Extinction rate of a population with infection, one-way infection, pair annihilation and coalescence

Each site of an infinite chain is empty (0) or holds a particle (1). Strings of adjacent sites change as follows:
1 → 0 at rate 1
10 → 11 and 01 → 11 at rate 1 each
10 → 11 at rate 0.25
11 → 00 at rate 0.5
11 → 10 and 11 → 01 at rate 1 each
Bound the gap α above the empty state: the supremum of the rates at which the mean particle number decays exponentially from every finite start.

Bounds are rounded outwards (lower ones down, upper ones up). The percentage width comes from the printed bounds.

Let [w] count the occurrences of a pattern w, with * for any site, and let a prime denote the expected rate of change. Empty sites can be eliminated, as in [10] = [1] − [11]. Then
[1]′ = 1.25[1] − 5.25[11]
[11]′ = 2.25[1] − 6.75[11] + 2.25[1*1] − 5.25[111]
[1*1]′ = 2.25[11] − 2[1*1] − 5.25[111] + 2.25[1**1] − 2.5[1*11] − 2.75[11*1]
[111]′ = 2.25[11] + 2.25[1*1] − 12.5[111] + 1.25[1*11] + [11*1] − 5.25[1111]

Lower bounds. These equations need not close. It is enough to find a combination F, at least a multiple of the particle number, with F′ ≤ −γF in every finite configuration; then α ≥ γ.
- F = [1] has F′ = 1.25[1] − 5.25[11]. On the configurations 1, 11, 101, 111, 1001, 1011, 1101, 1111, −F′/F is −1.25, 1.38, −1.25, 2.25, −1.25, 0.50, 0.50, 2.69. In general −F′ + 1.25F = 5.25[11] ≥ 0, which does not show decay.
- F = 15[1] − 8[11] = 7[1] + 8[01] has F′ = 0.75[1] − 24.75[11] − 18[1*1] + 42[111]. On the configurations 1, 11, 101, 111, 1001, 1011, 1101, 1111, −F′/F is −0.05, 1.06, 0.55, 0.80, −0.05, 1.09, 1.09, 0.65. In general −F′ + 0.05F = 0.35[11] + 24[011] + 18[101] ≥ 0, which does not show decay.
- F = 50[1] − 38[11] − 6[1*1] + 16[111] = 22[1] + 12[01] + 6[001] + 10[010] has F′ = −23[1] + 16.5[11] − 37.5[1*1] + 31[111] − 13.5[1**1] + 35[1*11] + 32.5[11*1] − 84[1111]. On the configurations 1, 11, 101, 111, 1001, 1011, 1101, 1111, −F′/F is 0.46, 0.48, 0.89, 0.51, 0.60, 0.65, 0.67, 0.81. In general −F′ − 0.46F = 0.74[11] + 2.14[111] + 0.24[0011] + 19[0101] + 13.5[1001] + 21.26[1010] + 30[1111] ≥ 0, so α ≥ 0.46.

Upper bounds. Ending the process once its particles span more than 3 sites only speeds the decay. The shapes 1, 11, 101, 111 then have the generator G = [[−3.25,2.25,0,0], [4,−6.75,0,2.25], [2,0,−6.5,2.25], [1,4,3,−10.25]]. The vector f = (46, 46, 31, 35) has −Gf = (46, 47.75, 30.75, 35.75) ≤ 1.04f, so α ≤ 1.04. Widths 2, 4, 6, 9, 12 with f optimized give 1.53, 0.804, 0.643, 0.580, 0.5655 (the last in 5 s).

An F with F′ ≥ −γF likewise gives α ≤ γ. Linear programs over the patterns up to each length, verified in integers, give:
length | α ≥ | α ≤ | seconds
1 | fails (≈ −1.3) | 4.00 | 0.2
2 | fails (≈ −0.044) | 1.72 | 0.2
3 | 0.472 | 1.05 | 0.2
4 | 0.537 | 0.766 | 0.2
5 | 0.5561 | 0.658 | 0.3
6 | 0.5601 | 0.613 | 0.5
8 | 0.5614 | 0.579 | 6

So 0.5614 ≤ α ≤ 0.5655, a width of 0.73% of the upper bound. Of the lengths tried, 3 is the first to prove exponential extinction.